Ground-state bootstrap of a chain of double wells

On the whole of ℝ³, with ħ = 1, H = ½(p_x² + p_y² + p_z²) + V and
  V = −2(x² + y² + z²) + (x⁴ + y⁴ + z⁴) + (x²y² + y²z²) + 0.1x.
Bound the ground energy E₀ on both sides.

Bounds, including derived ones, are rounded outwards (lower ones down, upper ones up). Widths and growth factors come from the printed numbers, and keep two significant digits.

Expanded, V = x⁴ + x²y² + y⁴ + y²z² + z⁴ − 2x² − 2y² − 2z² + 0.1x. The ground state is invariant under z → −z and y → −y. The partial derivatives of V are
  V_x = 4x³ + 2xy² − 4x + 0.1
  V_y = 2x²y + 4y³ + 2yz² − 4y
  V_z = 2y²z + 4z³ − 4z
Stationarity, ⟨[H, O]⟩ = 0, gives
  O = xp_x: ⟨p_x²⟩ = 4⟨x⁴⟩ + 2⟨x²y²⟩ − 4⟨x²⟩ + 0.1⟨x⟩
  O = yp_y: ⟨p_y²⟩ = 2⟨x²y²⟩ + 4⟨y⁴⟩ + 2⟨y²z²⟩ − 4⟨y²⟩
  O = zp_z: ⟨p_z²⟩ = 2⟨y²z²⟩ + 4⟨z⁴⟩ − 4⟨z²⟩
  O = p_x: 4⟨x³⟩ + 2⟨xy²⟩ − 4⟨x⟩ + 0.1 = 0
So E₀ = ⟨ε⟩, with ε = 3x⁴ + 3x²y² + 3y⁴ + 3y²z² + 3z⁴ − 4x² − 4y² − 4z² + 0.15x.

Every state has ⟨O†O⟩ ≥ 0, and the ground state also has ⟨O†[H, O]⟩ ≥ 0, as O cannot lower its energy. For O = ∂_x + W, with a polynomial W, these are ⟨P⟩ ≥ 0 and ⟨N⟩ ≥ 0, where
  P = xV_x + W² − W_x, N = ½V_xx − 2WV_x + 0.5|∇W|², and likewise in the other variables.

From below:
  O = ∂_x + 0.1 + 0.6x − 0.1x²: P₁ = 4.01x⁴ + 2x²y² − 0.12x³ − 3.66x² + 0.42x − 0.59
  O = ∂_y + 1.1y: P₂ = 2x²y² + 4y⁴ + 2y²z² − 2.79y² − 1.1
  O = ∂_z + 0.6z: P₃ = 2y²z² + 4z⁴ − 3.64z² − 0.6
  ε − 0.5P₁ − 0.5P₂ − 0.5P₃ = 0.995x⁴ + x²y² + y⁴ + y²z² + z⁴ + 0.06x³ − 2.17x² − 2.605y² − 2.18z² − 0.06x + 1.145
This equals −1.4 + vᵀGv, where the positive pivots of G's Gaussian elimination show that it is a sum of squares:
  v = (z², y², x², x, 1), G = [1, 0.5, 0, 0, −1.09; 0.5, 1, 0.5, 0, −1.3025; 0, 0.5, 0.995, 0.03, −1.1; 0, 0, 0.03, 0.03, −0.03; −1.09, −1.3025, −1.1, −0.03, 2.545], pivots ≈ 1.0, 0.75, 0.66, 0.029, 0.056
Hence E₀ ≥ −1.4.

From above:
  O = ∂_x + 2.5x: N₄ = −20x⁴ − 10x²y² + 26x² + y² − 0.5x + 1.125
  O = ∂_y + 2.8y: N₅ = −11.2x²y² − 22.4y⁴ − 11.2y²z² + x² + 28.4y² + z² + 1.92
  O = ∂_z + 2.5z: N₆ = −10y²z² − 20z⁴ + y² + 26z² + 1.125
  −ε − 0.152N₄ − 0.138N₅ − 0.151N₆ + 0.01V_x = 0.04x⁴ + 0.0656x²y² + 0.0912y⁴ + 0.0556y²z² + 0.02z⁴ + 0.04x³ + 0.02xy² − 0.09x² − 0.2222y² − 0.064z² − 0.114x − 0.604835
This equals −0.82 + vᵀGv:
  v = (z², y², x², x, 1), G = [0.02, 0.0278, 0, 0, −0.032; 0.0278, 0.0912, 0.0328, 0.01, −0.1111; 0, 0.0328, 0.04, 0.02, −0.07; 0, 0.01, 0.02, 0.05, −0.057; −0.032, −0.1111, −0.07, −0.057, 0.215165], pivots ≈ 0.020, 0.053, 0.020, 0.038, 0.023
Hence E₀ ≤ 0.82.

Give weight 1 to x, y and z and weight 2 to each momentum. Both conditions, for all O up to a total weight, and stationarity, for products of two such O, form a semidefinite program in the moments. Its least and greatest ⟨H⟩ bound E₀, and its duals are checked exactly. The width between the bounds is relative to the zero-point energy, E₀ − min V ≈ 2.17.

constraints | free moments | lower | upper | width | seconds
⟨V⟩ with position moments only | 13 | −2.1007 | none | — | 0.04
weight 2, without ⟨O†[H, O]⟩ ≥ 0 | 12 | −1.32 | none | — | 0.05
weight 2 (13 operators) | 17 | −1.32 | 0.76 | 0.96 | 0.07
weight 3 (32 operators) | 45 | 0.024 | 0.54 | 0.24 | 0.2
weight 4 (71 operators) | 85 | 0.07371 | 0.135 | 0.028 | 1
weight 5 (140 operators) | 165 | 0.074351 | 0.07482 | 2.2×10⁻⁴ | 11

Trial states give E₀ ≤ 0.096 (Hartree product) and E₀ ≤ 0.074365 (24 oscillator states a variable). The bootstrap's upper bound passes the first at weight 5.

With constraints left out at weight 4, each bound's distance from the opposite end of the best interval, [0.074351, 0.074365], grows by the factor in brackets:

restriction | lower | upper
no O above weight 2 mixes variables | 0.016 (×89) | 0.34 (×4.4)
⟨O†O⟩ only without momenta | −0.97 (×1600) | 0.49 (×6.9)
⟨O†O⟩ only to weight 3 | 0.029 (×69) | 0.36 (×4.7)
no O of weight 4 acts on x | 0.052 (×34) | 0.33 (×4.2)
no O of weight 4 acts on y | 0.059 (×23) | 0.37 (×4.9)

The same constraints bound other means. The further columns are uncertified.

mean of | certified at weight 4 | a loose optimum at weight 2, without ⟨O†[H, O]⟩ ≥ 0 | Hartree product state
x | [−0.128, −0.081] | −0.014 | −0.097
x² | [0.476, 0.507] | 0.86 | 0.49
y² | [0.387, 0.406] | 0.45 | 0.39
z² | [0.470, 0.502] | 0.86 | 0.48
x²y² | [0.166, 0.182] | 0.39 | 0.19
y²z² | [0.165, 0.181] | 0.39 | 0.19
x²z² | [0.223, 0.266] | 0.74 | 0.24
x⁴ | [0.547, 0.590] | 0.74 | 0.55
p_x² | [0.621, 0.678] | 0.29 | 0.63

O = z + 0.01x²z − 0.05y²z − 0.12z³ has zero mean, ⟨O[H, O]⟩ ≤ 0.3541 and ⟨O²⟩ ≥ 0.3428, so E₁ − E₀ ≤ 1.033 (diagonalization gives 0.967). The variance of y is at least 0.387, so the dipole sum rule makes its polarizability at least 4 × 0.387² ≥ 0.599. The harmonic approximation min V + ½Σω, with min V ≈ −2.101 and ω ≈ 0.22, 2.83, 2.88, gives 0.864, which is provably too high.